Quantum Max Cut on a graph with 14 vertices and 26 edges

On 14 qubits, hᵢⱼ = (1 − SWAPᵢⱼ)/2 projects on a singlet. Bound the top eigenvalue λ of Σ hᵢⱼ over the 26 edges 1–2, 1–5, 1–10, 2–3, 2–11, 2–12, 3–4, 3–5, 4–5, 4–9, 5–6, 5–7, 6–7, 6–9, 6–11, 7–8, 7–14, 8–9, 8–12, 9–10, 10–11, 10–13, 11–12, 12–13, 12–14, 13–14.

Bounds are rounded outwards (lower ones down, upper ones up). Percentages come from the printed bounds, and the share of λ that the matching achieves is rounded down.

Any state's score bounds λ from below. A maximum cut, {1,3,7,9,11,12,13} | {2,4,5,6,8,10,14}, misses 4–5, 5–6, 11–12, 12–13, and scores 22/2 as a product state. Singlets on the matching 1–2, 3–4, 5–6, 7–14, 8–9, 10–13, 11–12 leave 1/4 on the other edges, and score 7 + 19/4 = 11.75.

From above, a star of d edges has Σh ≤ (d+1)/2, so the positive parts of 2⟨h⟩ − 1 form a fractional matching. Its dual, yᵢ + yⱼ ≥ 1 with y = 1/2 on every vertex, gives λ ≤ (26 + 7)/2 = 16.5.

Squares of Hermitian operators are nonnegative, and expand by h² = h and {hᵢⱼ, hᵢₖ} = (hᵢⱼ + hᵢₖ − hⱼₖ)/2. Images are under (1 8)(2 7)(3 14)(4 13)(5 12)(6 11)(9 10).
  (9 − 4h₁,₂ − 6h₁,₅ − 3h₁,₁₀)² = 81 − 38h₁,₂ − 51h₁,₅ − 30h₁,₁₀ − 12h₂,₅ − 6h₂,₁₀ − 9h₅,₁₀, weight 4, 2 images
  (3 − (h₁,₂ + h₂,₁₁ + h₂,₁₂) − 2h₂,₃)² = 9 − 3(h₁,₂ + h₂,₁₁ + h₂,₁₂) − 5h₂,₃ − (h₁,₃ + h₃,₁₁ + h₃,₁₂) − 0.5(h₁,₁₁ + h₁,₁₂ + h₁₁,₁₂), weight 58, 2 images
  (2 − (h₁,₅ + h₅,₆ + h₅,₇))² = 4 − 2(h₁,₅ + h₅,₆ + h₅,₇) − 0.5(h₁,₆ + h₁,₇ + h₆,₇), weight 60, 2 images
  (3 − (h₁,₁₀ + h₉,₁₀ + h₁₀,₁₁) − 2h₁₀,₁₃)² = 9 − 3(h₁,₁₀ + h₉,₁₀ + h₁₀,₁₁) − 5h₁₀,₁₃ − 0.5(h₁,₉ + h₁,₁₁ + h₉,₁₁) − (h₁,₁₃ + h₉,₁₃ + h₁₁,₁₃), weight 38, 2 images
  (5 − 2(h₁,₁₀ + h₁₀,₁₁) − h₉,₁₀ − 3h₁₀,₁₃)² = 25 − 10(h₁,₁₀ + h₁₀,₁₁) − 5.5h₉,₁₀ − 13.5h₁₀,₁₃ − (h₁,₉ + h₉,₁₁) − 2h₁,₁₁ − 3(h₁,₁₃ + h₁₁,₁₃) − 1.5h₉,₁₃, weight 9, 2 images
  (6 − 2(h₂,₁₁ + h₁₀,₁₁) − 3(h₆,₁₁ + h₁₁,₁₂))² = 36 − 12(h₂,₁₁ + h₁₀,₁₁) − 16.5(h₆,₁₁ + h₁₁,₁₂) − 3(h₂,₆ + h₂,₁₂ + h₆,₁₀ + h₁₀,₁₂) − 2h₂,₁₀ − 4.5h₆,₁₂, weight 10, 2 images
  (3 − 2(h₃,₄ + h₃,₅ + h₄,₅))² = 9 − 6(h₃,₄ + h₃,₅ + h₄,₅), weight 54, 2 images
The weighted sum is ≥ 0, with constant 2×4×81 + 2×58×9 + 2×60×4 + 2×38×9 + 2×9×25 + 2×10×36 + 2×54×9 = 4998. Dropping non-edges, each coefficient of −h should reach 324:
  1–2, 7–8: 4×38 + 58×3 = 326
  1–5, 8–12: 4×51 + 60×2 = 324
  1–10, 8–9: 4×30 + 38×3 + 9×10 = 324
  2–3, 7–14: 58×5 = 290, short by 34 each
  2–11, 6–7: 58×3 + 60×0.5 + 10×12 = 324
  2–12, 5–7: 58×3 + 60×2 + 10×3 = 324
  3–4, 13–14: 54×6 = 324
  3–5, 12–14: 54×6 = 324
  4–5, 12–13: 54×6 = 324
  4–9, 10–13: 38×5 + 9×13.5 = 311.5, short by 12.5 each
  5–6, 11–12: 58×0.5 + 60×2 + 10×16.5 = 314, short by 10 each
  6–9, 10–11: 38×3 + 9×10 + 10×12 = 324
  6–11: 2×10×16.5 = 330
  9–10: 2×38×3 + 2×9×5.5 = 327
Since h ≤ 1, λ ≤ (4998 + 113)/324 < 15.7747.

Diagonalization certifies 14.0262 ≤ λ ≤ 14.0263. Measured from the lower end, the stars are 18% off and these squares 12%. At level k of a hierarchy, a semidefinite program finds the best sum of squares of degree-k polynomials in Paulis or swaps:
  Pauli level 1 (49 moments): λ ≤ 20.5158, 46% off
  swap level 1 (1582 moments, 1 s): λ ≤ 14.5121, 3.5% off
  Pauli level 2 (1582 moments, 3 s): λ ≤ 14.2601, 1.7% off

Uncertified ⟨h⟩ at swap level 1 (in brackets, the top eigenstate), for one edge of each symmetry class: 0.62 (0.61) on 1–2, 0.70 (0.74) on 1–5, 0.56 (0.51) on 1–10, 0.67 (0.63) on 2–3, 0.48 (0.51) on 2–11, 0.48 (0.55) on 2–12, 0.63 (0.65) on 3–4, 0.48 (0.60) on 3–5, 0.35 (0.13) on 4–5, 0.71 (0.70) on 4–9, 0.43 (0.18) on 5–6, 0.57 (0.58) on 6–9, 0.71 (0.76) on 6–11, 0.48 (0.52) on 9–10. The relaxation puts 12.024 on the 36 pairs within {1…6,9,10,11}, where a total spin ≥ 1/2 allows (9 − 1)(9 + 3)/8 = 12. That constraint with its symmetry images gains almost nothing.

By the printed squares alone, the matching achieves 11.75/15.7747 ≥ 74.4% of λ.